Building the Kantorovich potential of five electrons on 9 sites of a face-centred cubic lattice

A finite lattice model has five electrons, at most one per site. With coordinates in units of 1/√2, the sites are A (1,1,0), B (1,0,1), C (0,1,1), D (2,1,1), E (1,2,1), F (1,1,2), G (3,1,2), H (0,2,2), J (2,2,2). The screened pair energy 100 exp(−r/5)/r is rounded to w = 82, 53, 41, 34, 29 at squared distances r² = 1, 2, 3, 4, 5. The mean occupations are ρ = A 0.9, B 0.5, C 0.5, D 0.6, E 0.5, F 0.4, G 0.9, H 0.3, J 0.4. A plan is a mixture of configurations (lists of occupied sites) with these means, and V is the least mean repulsion of any plan. No quantum state with these occupations has less.

The pair energies are
   B  C  D  E  F  G  H  J
A 82 82 82 82 53 34 41 41
B    82 82 53 82 41 41 41
C       53 82 82 29 82 41
D          82 82 82 41 82
E             82 41 82 82
F                53 82 82
G                   29 82
H                      53

Given any potential u on the sites, call a configuration's repulsion minus its sum of u its net energy. If c is the lowest of the 126 net energies, averaging gives V ≥ c + Σ u_i ρ_i. Start from the Fermi–Amaldi potential, 4/5 of Σ_{j≠i} w_ij ρ_j, rounded: u = A 202, B 231, C 230, D 267, E 254, F 260, G 158, H 195, J 232. The lowest is BCDHJ, with c = 598 − 231 − 230 − 267 − 195 − 232 = −557, so V ≥ −557 + 1097 = 540.

If every lowest configuration has at most k electrons in a set S, but ρ(S) > k, raising u on S by δ gains δ(ρ(S) − k), until a fuller configuration ties. Each step scans many sets for an S with a large gain. It lists the configurations that are lowest, then one that ties with them soonest and its present net energy.
1. S = AEFG has ρ = 2.7 but gets none from BCDHJ. ABGHJ has 2 there, at 485 − 202 − 231 − 158 − 195 − 232 = −533, so δ = 24/2 = 12. Now u = (214, 231, 230, 267, 266, 272, 170, 195, 232), c = −557, V ≥ 572.4.
2. S = ACDG has ρ = 2.9 but gets 2 from ABGHJ, BCDHJ. ACDHJ has 3 there, at 598 − 214 − 230 − 267 − 195 − 232 = −540, so δ = 17. Now u = (231, 231, 247, 284, 266, 272, 187, 195, 232), c = −591, V ≥ 587.7.
3. S = ADEGJ has ρ = 3.3 but gets at most 3 from ABGHJ, ACDHJ, BCDHJ. ACDGJ has 4 there, at 608 − 231 − 247 − 284 − 187 − 232 = −573, so δ = 18. Now u = (249, 231, 247, 302, 284, 272, 205, 195, 250), c = −645, V ≥ 593.1.
4. S = AE has ρ = 1.4 but gets 1 from ABGHJ, ACDGJ, ACDHJ. ABEGJ has 2 there, at 579 − 249 − 231 − 284 − 205 − 250 = −640, so δ = 5. Now u = (254, 231, 247, 302, 289, 272, 205, 195, 250), c = −650, V ≥ 595.1.
5. S = BCDEFGH has ρ = 3.7 but gets 3 from ABEGJ, ABGHJ, ACDGJ, ACDHJ. ADEFG has 4 there, at 673 − 254 − 302 − 289 − 272 − 205 = −649, so δ = 1. Now u = (254, 232, 248, 303, 290, 273, 206, 196, 250), c = −653, V ≥ 595.8.
6. S = BCF has ρ = 1.4 but gets at most 1 from ABEGJ, ABGHJ, ACDGJ, ACDHJ, ADEFG, ADEGH, ADFGH, BDEGH. ABEFG has 2 there, at 603 − 254 − 232 − 290 − 273 − 206 = −652, so δ = 1. Now u = (254, 233, 249, 303, 290, 274, 206, 196, 250), c = −654, V ≥ 596.2.
7. S = ACEGH has ρ = 3.1 but gets 3 from ABEFG, ABEGJ, ABGHJ, ACDFG, ACDGJ, ACDHJ, ACFGJ, ADEFG, ADFGH, BCDEG, BCEGJ, BDEGH, CDEFG. ABEGH has 4 there, at 526 − 254 − 233 − 290 − 206 − 196 = −653, so δ = 1. Now u = (255, 233, 250, 303, 291, 274, 207, 197, 250), c = −657, V ≥ 596.3.

The lowest configurations can now be mixed into ρ, and such a plan attains the bound:
probability | configuration | repulsion | sum of u
0.4 | ACDFG | 82 + 82 + 53 + 34 + 53 + 82 + 29 + 82 + 82 + 53 = 632 | 1289
0.3 | ABEGJ | 82 + 82 + 34 + 41 + 53 + 41 + 41 + 41 + 82 + 82 = 579 | 1236
0.1 | ABEGH | 82 + 82 + 34 + 41 + 53 + 41 + 41 + 41 + 82 + 29 = 526 | 1183
0.1 | ACDHJ | 82 + 82 + 41 + 41 + 53 + 82 + 41 + 41 + 82 + 53 = 598 | 1255
0.1 | BDEGH | 82 + 53 + 41 + 41 + 82 + 82 + 41 + 41 + 82 + 29 = 574 | 1231
Hence V = 0.4·632 + 0.3·579 + 0.1·526 + 0.1·598 + 0.1·574 = 596.3, which is 89.95 below the mean field, Σ_{i<j} w_ij ρ_i ρ_j = 686.25. Relative to that 89.95, the gap was 63% initially, 9.6% after step 2, 1.3% after step 4 and 0.11% after step 6.

An error in the potential leaves the bound valid, at this price:
change | a lowest configuration | change in c | change in Σ u_i ρ_i | loss
u_A + 5 | ABEFG | −5 | 4.5 | 0.5
u_A − 5 | BCDEG | 0 | −4.5 | 4.5
u_D + 5 | ACDEG | −5 | 3 | 2
u_D − 5 | ABEFG | 0 | −3 | 3
u_C + 5 | ACDEG | −5 | 2.5 | 2.5
u_C − 5 | ABEFG | 0 | −2.5 | 2.5
u_F + 5 | ABEFG | −5 | 2 | 3
u_F − 5 | ABEGH | 0 | −2 | 2